Choosing moments to bound the energy of an acyclic C₁₂H₁₄ hydrocarbon in the Pariser–Parr–Pople model

The molecule is C₁₂H₁₄, with the SMILES C=CC=C(C(=C)C=C)C(=C)C=C. Its 12 carbons, numbered in that order, have one π orbital each, and the 11 bonds are 1–2–3–4–5–6, 7–8, 9–10, 11–12, 4–9, 5–7 and 9–11. The Hamiltonian is H = −Σ tᵢⱼhᵢⱼ + U Σ nᵢ↑nᵢ↓ + Σ Vᵢⱼ(nᵢ − 1)(nⱼ − 1), where hᵢⱼ = Σσ (c†ᵢσ cⱼσ + h.c.) hops along a bond. The hopping tᵢⱼ is 2.2 eV on 2–3, 4–5, 4–9, 5–7 and 9–11, and 2.6 eV on the other bonds, with U = 11.26 eV. The geometry is idealized as flat, with bonds of 1.4 Å and 120° angles; 1–2–3–4, 2–3–4–9, 3–4–5–7, 3–4–9–10, 4–5–7–8 and 4–9–11–12 are trans. The last sum has each pair of atoms once. At r Å apart, Vᵢⱼ is Ohno's form U/√(1 + (Ur/14.4)²) rounded to 0.01 eV, which at the shortest distances gives 7.59 eV at 1.40 Å, 5.25 eV at 2.425 Å and 4.68 eV at 2.80 Å.

E₀ is the lowest energy of this finite lattice model with 12 π electrons. Which of 10 families of constraints raise a lower bound on it most?

Bounds are rounded outwards (lower ones down, upper ones up), and in the table of candidates, shares between 1.5% and 2% are rounded down. Unless stated otherwise, gaps and percentages come from the printed numbers.

The Hückel levels are ±5.239, ±3.923, ±3.551, ±2.276, ±1.723 and ±1.079 eV, so 12 free electrons close a shell below a gap of 2.158 eV, at a total of −35.58 eV. With the interaction, the best determinant found gives E₀ ≤ −23.627 eV, and a Lanczos vector of spin 0 over 853,776 determinants gives E₀ ≤ −25.548 eV. Their difference, 1.921 eV, serves as the correlation energy.

A ground state makes the matrix ⟨A†B⟩ positive semidefinite for A, B in any list of operators, and has ⟨A†(Σnᵢ − 12)⟩ = 0, so the least ⟨H⟩ under these conditions is a lower bound. The first list has 1, cᵢσ, nᵢ, nᵢ↑nᵢ↓, cᵢ↑cᵢ↓, the spins Sᵢ and their adjoints. Averaging over spin rotations and particle–hole conjugation leaves 312 unknown moments, and the bound is −35.583 eV, which up to rounding is no better than dropping the interaction. No state has the optimal moments found. They make atom 7 empty, single and double with probabilities p₀ = 0.000, p₁ = 1.000 and p₂ = 0.000, for which Cauchy–Schwarz limits √(⟨h₅₇⟩² + ⟨h₇₈⟩²) to √(8p₁)(√p₀ + √p₂) = 0.00, yet they have √(0.727² + 1.859²) = 2.00.

At atom 4 the equations of motion are
  [c₄↑, H] = −2.6c₃↑ − 2.2c₅↑ − 2.2c₉↑ + 11.26n₄↓c₄↑ + φc₄↑,
  [n₄↓c₄↑, H] = 11.26n₄↓c₄↑ + φn₄↓c₄↑ − 2.6(n₄↓c₃↑ − S⁻₄c₃↓ + c†₃↓c₄↑c₄↓) − 2.2(n₄↓c₅↑ − S⁻₄c₅↓ + c†₅↓c₄↑c₄↓) − 2.2(n₄↓c₉↑ − S⁻₄c₉↓ + c†₉↓c₄↑c₄↓),
where φ = 7.59(n₃ − 1) + 7.59(n₅ − 1) + 7.59(n₉ − 1) + 5.25(n₂ − 1) + … is the potential of the other atoms.
They suggest some of these 10 candidates, each taken together with adjoints, spin-rotated images and i ↔ j:
- Hubbard operators: nᵢ↓cᵢ↑ on the 12 atoms
- bond hops: c†ᵢσ cⱼσ′ on the 11 bonds
- bond pairs: cᵢσ cⱼσ′ on the 11 bonds
- spin-dressed electrons: Sᶻᵢcⱼ↑ + S⁻ᵢcⱼ↓ on the 11 bonds
- charge-dressed electrons: nᵢcⱼ↑ on the 11 bonds
- spin-dressed Hubbard operators: Sᶻᵢ(nⱼ↓ − ½)cⱼ↑ + S⁻ᵢ(nⱼ↑ − ½)cⱼ↓ on the 11 bonds
- distant spin dressings: Sᶻᵢcₖ↑ + S⁻ᵢcₖ↓ on the 13 pairs i, k two bonds apart
- distant charge dressings: nᵢcₖ↑ on the 13 pairs i, k two bonds apart
- three-site density matrices: ρ ⪰ 0 on the 13 connected triples
- stationarity conditions: ⟨[H, A†B]⟩ = 0, true of any eigenstate, for A and B of the form cᵢ↑ or nᵢ↓cᵢ↑

Each round tries every candidate left. The table gives the share of the remaining gap that it closes, and the best is kept. A row ends when its family is kept. We stop after six rounds. Figures for sets whose bounds aren't printed use unrounded values.

candidate | round 1 | round 2 | round 3 | round 4 | round 5 | round 6
Hubbard operators | 64% | 1.7% | 5% | 14% | 23%
bond hops | 92%
bond pairs | 42% | 12% | 3% | 3% | 4% | 3%
spin-dressed electrons | 0% | 6% | 33%
charge-dressed electrons | 56% | 5% | 0.4% | 19%
spin-dressed Hubbard operators | 0% | 0% | 0% | 10% | 10% | 11%
distant spin dressings | 0% | 0% | 1% | 5% | 15% | 12%
distant charge dressings | 0% | 0% | 0% | 6% | 9% | 12%
three-site density matrices | 70% | 23%
stationarity conditions | 0% | 0% | 0% | 0% | 0% | 0%

round | added | moments | largest block | seconds for the kept set | E₀ ≥ | gap/correlation energy
1 | bond hops | 629 | 24 | 0.7 | −26.367 | 43%
2 | three-site density matrices | 1043 | 24 | 3.0 | −26.177 | 33%
3 | spin-dressed electrons | 1211 | 34 | 4.7 | −25.972 | 22%
4 | charge-dressed electrons | 1547 | 56 | 6.4 | −25.892 | 18%
5 | Hubbard operators | 1774 | 68 | 8.3 | −25.812 | 14%
6 | distant spin dressings | 2561 | 94 | 20 | −25.780 | 12%

The spin-dressed electrons work together with the three-site density matrices: they raise the bound by 0.053 eV in round 2, but by 0.205 eV in round 3. Once the bond hops are in, the gain from three-site density matrices falls from 6.982 eV to 0.190 eV. Leaving one family out of the final set multiplies its gap by 5.0 (bond hops), 1.58 (three-site density matrices), 1.60 (spin-dressed electrons), 1.44 (charge-dressed electrons), 1.26 (Hubbard operators) and 1.14 (distant spin dressings).

Here are some uncertified moments of the optima found, beside the trial state's. Some spin correlations are left out.

moment | round 1 | round 2 | round 6 | trial state
⟨n₁↑n₁↓⟩ | 0.153 | 0.158 | 0.159 | 0.163
⟨n₂↑n₂↓⟩ | 0.181 | 0.178 | 0.183 | 0.183
⟨n₃↑n₃↓⟩ | 0.172 | 0.164 | 0.179 | 0.180
⟨n₄↑n₄↓⟩ | 0.188 | 0.185 | 0.195 | 0.191
⟨n₅↑n₅↓⟩ | 0.190 | 0.192 | 0.196 | 0.195
⟨h₁₂⟩ | 1.680 | 1.702 | 1.719 | 1.756
⟨h₂₃⟩ | 0.843 | 0.783 | 0.753 | 0.692
⟨h₃₄⟩ | 1.504 | 1.515 | 1.551 | 1.591
⟨h₄₅⟩ | 0.794 | 0.780 | 0.669 | 0.616
⟨h₄₉⟩ | 0.780 | 0.770 | 0.661 | 0.598
⟨S₁·S₂⟩ | – | −0.425 | −0.427 | −0.438
⟨S₂·S₃⟩ | – | −0.120 | −0.097 | −0.078
⟨S₃·S₄⟩ | – | −0.359 | −0.350 | −0.360
⟨S₄·S₅⟩ | – | −0.121 | −0.069 | −0.058

The mean occupations per one-electron orbital, each rounded on its own, are:

level | round 1 | round 2 | round 6 | trial state
−5.239 | 1.982 | 1.979 | 1.972 | 1.970
−3.923 | 1.971 | 1.969 | 1.960 | 1.958
−3.551 | 1.963 | 1.959 | 1.955 | 1.949
−2.276 | 1.938 | 1.938 | 1.931 | 1.929
−1.723 | 1.934 | 1.930 | 1.915 | 1.915
−1.079 | 1.915 | 1.904 | 1.849 | 1.867
1.079 | 0.085 | 0.096 | 0.151 | 0.133
1.723 | 0.066 | 0.070 | 0.085 | 0.085
2.276 | 0.062 | 0.062 | 0.069 | 0.071
3.551 | 0.037 | 0.041 | 0.045 | 0.051
3.923 | 0.029 | 0.031 | 0.040 | 0.042
5.239 | 0.019 | 0.021 | 0.028 | 0.030

With the multipliers checked in interval arithmetic, the families kept give −25.780 ≤ E₀ ≤ −25.548 eV.